Stretching zero-point energy of FCO

Consider the 2 bonds of FCO, leaving out all other motion: 1 is C–F (1.332 Å, a = 2.66 Å⁻¹); 2 is C–O (1.166 Å, a = 2.38 Å⁻¹). With Δrᵢ a bond's extension and aᵢ its Morse parameter, let xᵢ = aᵢΔrᵢ ∈ ℝ, pᵢ = −i∂/∂xᵢ and yᵢ = 1 − exp(−xᵢ). Wilson's kinetic matrix and B3LYP/def2-TZVPP force constants, rounded and without couplings under 0.4%, give symmetric matrices g and f. In cm⁻¹, H = p·gp + y·fy, with

p·gp = 16.2p₁² + 13.9p₂² − 11p₁p₂,
y·fy = 18000y₁² + 69100y₂² + 13000y₁y₂.

Bound its lowest eigenvalue E. All claims are about this model, not about experiment.

Bounds, including any figure marked "at least" or "at most", are rounded outwards (lower ones down, upper ones up); within lower bounds, ε and d·η/2 are rounded up, and the bonds' energies down, while the full N is shrunk slightly. The percentages below come from the printed numbers.

Uncoupled, each bond would be a Morse oscillator with energy √(gᵢᵢfᵢᵢ) − gᵢᵢ/4, in all 535.950 + 976.571 = 1512.521. Since |2gᵢⱼpᵢpⱼ| ≤ ε(gᵢᵢpᵢ² + gⱼⱼpⱼ²) for ε = |gᵢⱼ|/√(gᵢᵢgⱼⱼ), and likewise for f, paying for the cross terms leaves the shares (0.633, 0.633) of the gᵢᵢ and (0.815, 0.815) of the fᵢᵢ. So E ≥ 385.29 + 701.72 = 1087.01, and with one quantum in bond 1 the next level is at least 1842.22.

Completing a square with any vector field F(x) gives p·gp ≥ div F − F·g⁻¹F. Take F = N(y − η) for a matrix N with diagonal d, so that div F = Σdᵢ(1 − yᵢ), and put η = f⁻¹d/2. What remains is a quadratic form, and

E ≥ tr N − d·η/2 whenever f − Nᵀg⁻¹N ⪰ 0.

For N = diag(451.5, 870.7) that matrix has the pivots 3460, 7.49, and E ≥ 1322.2 − 4.71. The choice N = √(gf) makes the matrix vanish. Its trace is half the sum of the harmonic frequencies 1004.6, 1926.9, which before their rounding is at least 1465.78. It has d = (504.72, 961.06) and η = (0.0119, 0.00583), whose unrounded values give d·η/2 ≤ 5.81. A rounded version that passes the test exactly is N = [504.72, −187.44; −5.9, 961.05], which gives 1459.96.

From above, take the product of exp(−bᵢ(1 − mᵢ)xᵢ + bᵢyᵢ), with b = (33.33, 70.51) and means ⟨y⟩ = m = (0.0129, 0.00588). Its energy is 753.65 (kinetic) + 753.66 (variances) + 6.37 (m·fm). Ritz's method multiplies it by polynomials in y. Each distance below is to the best opposite bound, 1460.1969 or 1460.2044, relative to the anharmonic correction 5.81.

method | bound | distance | time
N diagonal | ≥ 1317.49 | 2460% | 20 ms
N full (4 entries) | ≥ 1459.97 | 4.0% | 5 ms
degree 0 (1 function) | ≤ 1513.7 | 921% | 20 ms
degree 2 (6 functions) | ≤ 1462.5 | 40% | 10 ms
degree 4 (15 functions) | ≤ 1460.33 | 2.3% | 20 ms
degree 6 (28 functions) | ≤ 1460.211 | 0.24% | 10 ms
degree 8 (45 functions) | ≤ 1460.2044 | 0.13% | 20 ms

Temple's inequality, with the variance 2.813 at degree 8 and the next level's bound 1842.22, gives E ≥ 1460.1969. That beats the full N. So 1460.1969 ≤ E ≤ 1460.2044 for FCO, and the uncoupled value is too high by at least 52.

Relative to the diagonal, bonds 1 and 2 are coupled by −0.367 in g and 0.184 in f, and their y's have correlation −0.264 in the Ritz state. Ignoring it costs at most 150 from below (N diagonal) and at most 54 from above (a product).

Gaps and ratios use the printed bounds unless stated. Intermediate decimals and uncertified values are each rounded from full precision. The final lower bound is from Temple's inequality. The rounded N that is printed proves less.